Closed walks for free fermions on an infinite decorated chain of five sites per cell

Each site has one fermion mode, and the number of particles is free. H is the sum of h over all shifts of the site numbers by multiples of 5. Enclose the ground-state energy per cell, e₀, for
  (a) h = (−c₁†c₄ + c₁†c₅ − c₁†c₆ + c₂†c₅ + c₃†c₅ + c₄†c₇ + c₄†c₈ + h.c.) + 2c₂†c₂ + 2c₃†c₃ + c₄†c₄ + 2c₅†c₅
  (b) h = (−c₁†c₄ − c₁†c₅ + c₁†c₆ − c₂†c₅ − c₃†c₅ − c₄†c₇ − c₄†c₈ + h.c.) + c₁†c₁ + c₂†c₂ + c₃†c₃ + c₄†c₄ − c₅†c₅
  (c) h = (−c₁†c₄ − 2c₁†c₅ − c₁†c₆ − 2c₂†c₅ − 2c₃†c₅ − 3c₄†c₇ − 3c₄†c₈ + h.c.) + c₁†c₁ + c₂†c₂ + c₃†c₃ − c₄†c₄ + c₅†c₅

Bounds, including intermediate ones, are rounded outwards (lower ones down, upper ones up). Percentages come from the rounded numbers as printed.

(a) Let T be the one-particle matrix, with traces per cell. Filling its negative levels gives e₀ = (tr T − S)/2, with S = tr |T|. S is bounded through the traces of powers of T, which are sums over closed walks. Here tr T = 7. Applied to each site's unit vector, T, T² and T³ give the nonzero amplitudes (with × marking repeats)
  site 1: {−1 ×3, 1}, {−1 ×5, 1 ×6, 2, 4}, {−7 ×3, −4 ×3, −2, −1 ×6, 1 ×5, 3 ×2, 5 ×2, 10}
  site 2 (and 3, in another order): {1 ×2, 2}, {−1, 1, 2, 3, 4, 6}, {−4, −1 ×3, 1, 5, 11, 12, 17, 19}
  site 4: {−1, 1 ×3}, {−1 ×2, 1 ×2, 2, 3 ×2, 4}, {−7, −3, −1 ×6, 1 ×2, 3, 11 ×2, 12 ×2}
  site 5: {1 ×3, 2}, {−1 ×3, 2 ×2, 4 ×2, 7}, {−4, −3, −2, −1 ×4, 1 ×3, 10, 11, 17 ×2, 24}
Their squared norms add up to tr T² = 4 + 2·6 + 4 + 7 = 27, tr T⁴ = 31 + 2·67 + 42 + 92 = 299 and tr T⁶ = 378 + 2·960 + 605 + 1411 = 4314. By Hölder's inequality, √((tr T²)³/tr T⁴) ≤ S ≤ √(n tr T²) for n sites. That is √(27³/299) ≤ S ≤ √(5·27), or 8.1135 ≤ S ≤ 11.6190.

By the rows' sums of absolute values, every level has a size x between 0 and 5. Sum over the levels a polynomial that is nonnegative there, and whose only odd power is x:
  (x − 2)²(5 − x)(x + 9) = −x⁴ + 57x² − 196x + 180, so S ≤ (−299 + 57·27 + 180·5)/196 = 535/49 ≤ 10.9184
  (x² − 5x + 5)²(x² + 10x + 30) = x⁶ − 35x⁴ + 575x² − 1250x + 750, so S ≤ (4314 − 35·299 + 575·27 + 750·5)/1250 = 10.4992
  x(x − 3)²(5 − x)(11x² + 121x + 384) = −11x⁶ + 518x⁴ − 9531x² + 17280x, so S ≥ (11·4314 − 518·299 + 9531·27)/17280 ≥ 8.6752
Finally, e₀ = (7 − S)/2.

Hence −1.7496 ≤ e₀ ≤ −0.8376, a gap of 21% of the upper bound's depth below the spectrum's mean (at 7/2). A grid of wavevectors gives −1.513 (uncertified).

(b) Here tr T = 3. Applied to each site's unit vector, T, T² and T³ give the nonzero amplitudes
  site 1: {−1 ×2, 1 ×3}, {−2, −1 ×4, 1 ×6, 2 ×2, 5}, {−9, −7, −5, −3 ×2, −1 ×5, 1 ×6, 2 ×2, 3 ×2, 4 ×2, 10 ×2, 11}
  site 2 (and 3): {−1 ×2, 1}, {−2, 1 ×2, 2, 3}, {−8, −6, −1 ×2, 1 ×2, 2, 4 ×2, 5}
  site 4: {−1 ×3, 1}, {−2 ×3, −1 ×2, 1, 2, 4}, {−9, −8 ×2, −5, −3, −1 ×4, 1 ×4, 3, 10}
  site 5: {−1 ×4}, {−1 ×2, 1, 2, 4}, {−7, −6 ×2, −4, −3, −1 ×5, 1 ×4, 3}
So tr T² = 5 + 2·3 + 4 + 4 = 19, tr T⁴ = 47 + 2·19 + 35 + 23 = 143 and tr T⁶ = 563 + 2·165 + 360 + 164 = 1417. By Hölder's inequality, √(19³/143) ≤ S ≤ √(5·19), or 6.9256 ≤ S ≤ 9.7468.

Now x ≤ 5:
  (x − 2)²(5 − x)(x + 9) = −x⁴ + 57x² − 196x + 180, so S ≤ (−143 + 57·19 + 180·5)/196 = 460/49 ≤ 9.3878
  (x² − 5x + 5)²(x² + 10x + 30) = x⁶ − 35x⁴ + 575x² − 1250x + 750, so S ≤ (1417 − 35·143 + 575·19 + 750·5)/1250 = 8.8696
  x(2x − 5)²(5 − x)(8x² + 80x + 225) = −32x⁶ + 1300x⁴ − 18125x² + 28125x, so S ≥ (32·1417 − 1300·143 + 18125·19)/28125 ≥ 7.2468
Finally, e₀ = (3 − S)/2.

Hence −2.9348 ≤ e₀ ≤ −2.1234, a gap of 22% of the upper bound's depth below the spectrum's mean (at 3/2). A grid of wavevectors gives −2.713.

(c) Here tr T = 3. Applied to each site's unit vector, T, T² and T³ give the nonzero amplitudes
  site 1: {−2, −1 ×3, 1}, {−4, −2 ×2, 1 ×4, 2 ×2, 3 ×2, 4 ×2, 8}, {−36, −26, −23, −16 ×2, −6, −4 ×2, −3 ×2, −2 ×2, −1 ×6, 1, 3 ×2, 6, 9 ×2, 20}
  site 2 (and 3): {−3, −2, 1}, {−4, 3, 4, 13, 14}, {−84, −66, −6, −4 ×2, −3, −1, 9, 21, 22}
  site 4: {−3 ×2, −1 ×2}, {1 ×2, 2, 12, 20}, {−84 ×2, −26, −23, −20, −4 ×2, −2, −1 ×4, 1, 2, 10}
  site 5: {−2 ×3, 1}, {−4 ×3, 2 ×3, 12, 13}, {−66 ×2, −36, −6 ×3, −4 ×2, −2 ×3, 2, 6, 10, 37}
So tr T² = 8 + 2·14 + 20 + 13 = 69, tr T⁴ = 150 + 2·406 + 550 + 373 = 1885 and tr T⁶ = 3730 + 2·12496 + 15862 + 11669 = 56253. By Hölder's inequality, √(69³/1885) ≤ S ≤ √(5·69), or 13.2013 ≤ S ≤ 18.5742.

Now x ≤ 8:
  (x − 3)²(8 − x)(x + 14) = −x⁴ + 139x² − 726x + 1008, so S ≤ (−1885 + 139·69 + 1008·5)/726 = 6373/363 ≤ 17.5565
  (x² − 7x + 8)²(x² + 14x + 57) = x⁶ − 74x⁴ + 2201x² − 5488x + 3648, so S ≤ (56253 − 74·1885 + 2201·69 + 3648·5)/5488 ≤ 15.8295
Finally, e₀ = (3 − S)/2.

Hence −6.4148 ≤ e₀ ≤ −5.1006, a gap of 20% of the upper bound's depth below the spectrum's mean (at 3/2). A grid of wavevectors gives −6.220.